Ranking 4 shapes of H₆⁵⁺

Shape I: Sites 1–6 are fixed at (0,0,1), (0,2,1), (1,1,0), (2,0,1), (2,2,1) and (3,3,2), in units of 1.4/√3.
Shape II: Sites 1–6 are fixed at (0,1,0), (1,0,1), (2,1,0), (2,1,2), (2,3,0) and (3,2,1), in units of 1.4/√3.
Shape III: Sites 1–6 are fixed at (0,2,1), (1,1,0), (1,1,2), (2,0,1), (2,2,1) and (2,2,3), in units of 1.4/√3.
Shape IV: Sites 1–6 are fixed at (0,0,0), (1,1,1), (2,0,0), (2,0,2), (3,1,1) and (4,2,2), in units of 1.4/√3.
Each site holds a proton. An electron in ℝ³ has H = −½Δ − Σ Zᵢ/rᵢ in atomic units, Zᵢ being the 6 charges and rᵢ its distances to them. How do I, II, III and IV rank by the ground energy E, and by E + U with the nuclear repulsion U?

Bounds are rounded outwards (lower ones down, upper ones up). Differences and the percentage come from the printed bounds.

First, each one's point group, its repulsion, and the upper bound from an atomic orbital exp(−Zᵢrᵢ) on the best site:
I (Cs): U = 5/1.4 + 4/√(7.84/3) + 2/√(15.68/3) + 2/√(21.56/3) + 1/2.8 + 1/√(37.24/3) is in [8.3076, 8.3077]. Site 3 feels the potential 4/1.4 + 1/2.8 ≈ 3.21, and gives E ≤ −3.29.
II (Cs): U = 6/1.4 + 3/√(7.84/3) + 4/√(15.68/3) + 2/√(21.56/3) is in [8.6371, 8.6372]. Site 3 feels the potential 2/1.4 + 3/1.62 ≈ 3.28, and gives E ≤ −3.38.
III (Cs): U = 7/1.4 + 4/√(7.84/3) + 3/√(15.68/3) + 1/√(21.56/3) is in [9.1596, 9.1597]. Site 3 feels the potential 4/1.4 + 1/1.62 ≈ 3.47, and gives E ≤ −3.49.
IV (C₁): U = 6/1.4 + 3/√(7.84/3) + 2/√(15.68/3) + 2/√(21.56/3) + 1/2.8 + 1/√15.68 is in [8.3720, 8.3721]. Site 2 feels the potential 3/1.4 + 1/1.62 + 1/2.68 ≈ 3.13, and gives E ≤ −3.25.

By Lieb's monotonicity theorem, E can't fall if none of the 15 distances shrinks.
E(III) ≤ E(II): sending III's sites 1–6 to II's 1, 2, 6, 4, 3, 5 stretches R₁₃ from 1.4 to 2.68 and R₂₃ from 1.62 to 2.29.
E(III) ≤ E(IV): sending III's sites 1–6 to IV's 1, 2, 5, 4, 3, 6 stretches R₁₃ from 1.4 to 2.68, R₁₆ from 2.29 to 3.96 and R₅₆ from 1.62 to 2.8.

Write E = −k²/2. Relative to −½Δ + k²/2, each k/rᵢ has the eigenvalue 1/n on the nth shell of Sturmians (hydrogen orbitals with exponent k) about its site. Raising these to 1/(N+1) past shell N can only strengthen the attraction, and dropping them only weaken it, so finite matrices enclose E (Birman–Schwinger). The table has these enclosures, and how many of the 6 pairs they order.
N | I | II | III | IV | by E | by E+U | time
2 | [−4.33, −2.73] | [−4.35, −2.79] | [−4.49, −3.04] | [−4.37, −2.76] | 0 | 0 | 0.1 s
4 | [−3.92, −3.72] | [−3.98, −3.85] | [−4.206, −4.117] | [−3.95, −3.73] | 3 | 5 | 0.1 s
6 | [−3.889, −3.855] | [−3.958, −3.933] | [−4.190, −4.168] | [−3.920, −3.886] | 5 | 5 | 0.4 s
8 | [−3.884, −3.870] | [−3.953, −3.941] | [−4.1852, −4.1752] | [−3.914, −3.900] | 6 | 6 | 1.9 s

With the best bounds above, the differences in E are II − III in [0.222, 0.245], IV − II in [0.027, 0.053] and I − IV in [0.016, 0.044]. So III < II < IV < I. The widest enclosure is 4.8% of the least difference between III and I, 0.2912. The single orbitals wrongly put I below IV. The differences in E + U are IV − I in [0.020, 0.049], II − IV in [0.212, 0.239] and III − II in [0.278, 0.301]. So I < IV < II < III.